A moment bootstrap for the Hubbard model with exchange on the zigzag ladder at n = 1/4

Spin-½ electrons move on an infinite one-dimensional lattice. The bonds are of two types:
  α (first neighbours): j–(j+1), with t = 1, J = −1
  β (second neighbours): j–(j+2), with t = 0.3, J = −0.09
Each site has four bonds.

  H = Σ_bonds [−t T_ij + J S_i·S_j] + Σ_sites U d_i,

with T_ij = Σ_σ (c†_iσ c_jσ + h.c.), n_i = n_i↑ + n_i↓, d_i = n_i↑ n_i↓ and S_i the spin at i. Here U = 3. There are n = 1/4 electrons per site, and e is the ground-state energy per site. Which families of operators raise the lower bound on e most?

Bounds on e are rounded outwards (lower ones down, upper ones up), and a tiny safety margin can shift even round values. Gaps and percentages come from the rounded bounds.

For any operators O_a, the matrix ⟨O_a† O_b⟩ is positive semidefinite. The expectation values (moments) of a ground state averaged over the symmetries of H obey this. So the least energy of all symmetric moments that do, and that have the given density, is a lower bound, which a sum of squares certifies. The equation of motion
  [c_2↑, H] = −0.3 [c_0↑ + c_4↑] − [c_1↑ + c_3↑] + 3 n_2↓ c_2↑ − 0.045([S_0 + S_4]·σ c_2)↑ − 0.5([S_1 + S_3]·σ c_2)↑
suggests which O to try, with σ the Pauli matrices.

Positive density matrices on single bonds, kept throughout, give e ≥ −0.65001. At that optimum the amplitudes g = ⟨c†_i↑ c_j↑⟩ around a site have Σg² = 4 × 0.125² ≈ 0.063, within Pauli's limit ⟨n↑⟩(1 − ⟨n↑⟩) = 0.125 × 0.875 ≈ 0.109. Operators are taken from windows: those of radius 0 to 3, counted in bonds, around the site 0 hold 1, 5, 9 and 13 sites. Taking as O every c_i and c†_i in the largest window gives −0.63103. That optimum has Σg² = 2 × 0.123² + 2 × 0.116² ≈ 0.057. The site is empty, spin up, spin down or doubly occupied with probabilities 0.750, 0.125, 0.125 and 0, for which Cauchy–Schwarz allows 0.125(√0.750 + √0)² ≈ 0.094. Adding b_iσ = (2n_i,−σ − 1)c_iσ gives −0.62474. With windows of radius 0, 1, 2 and 3 this bound is −0.65001, −0.65001, −0.63045 and −0.62474.

Upper bounds come from trial states. Uncorrelated sites, filled at random so as to minimize just the on-site terms, have energy 0. A Hartree–Fock state with no appreciable local spins and about equal densities on all sites gives e ≤ −0.55145. Matrix-product states of bond dimension 16, 40 and 100 give e ≤ −0.57534, −0.57624 and −0.57639. A gap is the distance from a lower bound to −0.57639, relative to the energy 0.57639 gained over the uncorrelated sites.

Each round now tries every remaining family and keeps the best. One-site operators fill the window of radius 2, and the others that of radius 1, which has 7 bonds. Here a pair i, j is a bond; a triple i, j, k is any three connected sites; l is two bonds from i; ñ_i = n_i − 1. Adjoints and all spin components are included. The 4-site ρ is the density matrix of the sites 0 1 2 3. A ground state also has ⟨[H, O]⟩ = 0, which is tried for number-conserving O of low degree whose equation needs no new moments. Each entry is the rise of the rounded lower bound, in percent of the distance 0.04835 from −0.62474 to the upper bound, and 0 stands for anything under 0.05.
family | new moments at first | round 1 | round 2 | round 3
{n_i, n_i², S_i, c†_i c_j} | 76 | 29.2 | 3.5 | 0
{c_i c_i, c_i c_j} | 32 | 0 | 3.0 | 0
ñ_i c_j | 75 | 28.5 | 5.9 | kept
S_i c_j | 87 | 52.2 | 5.7 | 0.1
c†_i c_j c_j | 79 | 0 | 2.8 | 0.1
S_i S_j | 15 | 0 | 0 | 0
ñ_i ñ_j | 9 | 0 | 0 | 0
c†_i c_j c_k | 440 | 58.9 | kept | kept
c_i c_j c_k | 107 | 0 | 4.8 | 0
c†_i c_l | 13 | 0 | 0 | 0
S_i c_l | 58 | 4.7 | 2.7 | 0.1
4-site ρ | 451 | 2.0 | 4.6 | 0.1
⟨[H, O]⟩ = 0 | 0 | no equations | no equations | no equations
Once c†_i c_j c_k is in, the gain from c_i c_j c_k grows from 0% to 4.8%. Once c†_i c_j c_k is in, the gain from {c_i c_i, c_i c_j} grows from 0% to 3.0%. Most of what S_i c_j offered in round 1 is also supplied by c†_i c_j c_k. Most of what {n_i, n_i², S_i, c†_i c_j} offered in round 1 is also supplied by c†_i c_j c_k.

In the ladder each row adds to those above it. The last columns are some uncertified means at one optimum. Sums and limits use their unrounded values.
added | moments | largest matrix | seconds for this solve alone | lower bound | gap | d_i | T_ij on α | S_i·S_j on α | T_ij on β | S_i·S_j on β | Σg² | its Cauchy–Schwarz limit
bonds only | 18 | 4 | <0.1 | −0.65001 | 13% | 0.000 | 0.500 | 0.000 | 0.500 | 0.000 | 0.063 | 0.094
c_i | 28 | 13 | <0.1 | −0.63103 | 9.5% | 0.000 | 0.491 | 0.001 | 0.463 | 0.005 | 0.057 | 0.094
b_i | 48 | 26 | <0.1 | −0.62474 | 8.4% | 0.000 | 0.487 | 0.002 | 0.450 | 0.006 | 0.055 | 0.094
c†_i c_j c_k | 488 | 74 | 1 | −0.59624 | 3.4% | 0.002 | 0.480 | −0.004 | 0.426 | −0.012 | 0.051 | 0.102
ñ_i c_j | 576 | 88 | 2 | −0.59340 | 3.0% | 0.002 | 0.480 | −0.006 | 0.425 | −0.009 | 0.051 | 0.103
c†_i c_j c_j | 632 | 102 | 2 | −0.59333 | 2.9% | 0.002 | 0.480 | −0.006 | 0.425 | −0.009 | 0.051 | 0.103
all the others at once | 1146 | 122 | 5 | −0.59325 | 2.9% | 0.003 | 0.480 | −0.006 | 0.426 | −0.009 | 0.052 | 0.103

From the bound −0.59333 after round 3, leaving out c†_i c_j c_k costs 0.01645; c_i costs 0.00658; ñ_i c_j costs 0.00155; b_i costs 0.00046; c†_i c_j c_j costs 0.00007.

The gap 0.01686 of the best bound splits among the terms of H by the difference of their uncertified means:
term | coefficient per site | mean in the bound | in the best trial state | part of the gap
d_i | 3 | 0.00251 | 0.00469 | 0.00654
T_ij on α bonds | −1 | 0.48006 | 0.47810 | 0.00196
S_i·S_j on α bonds | −1 | −0.00634 | −0.01285 | 0.00651
T_ij on β bonds | −0.3 | 0.42619 | 0.42311 | 0.00092
S_i·S_j on β bonds | −0.09 | −0.00917 | −0.01906 | 0.00089
These approximate parts add up to 0.01682.

Result: −0.59325 ≤ e ≤ −0.57639, a gap of 2.9%. The best mean-field energy found, −0.55145, is too high by 0.02494 to 0.04180.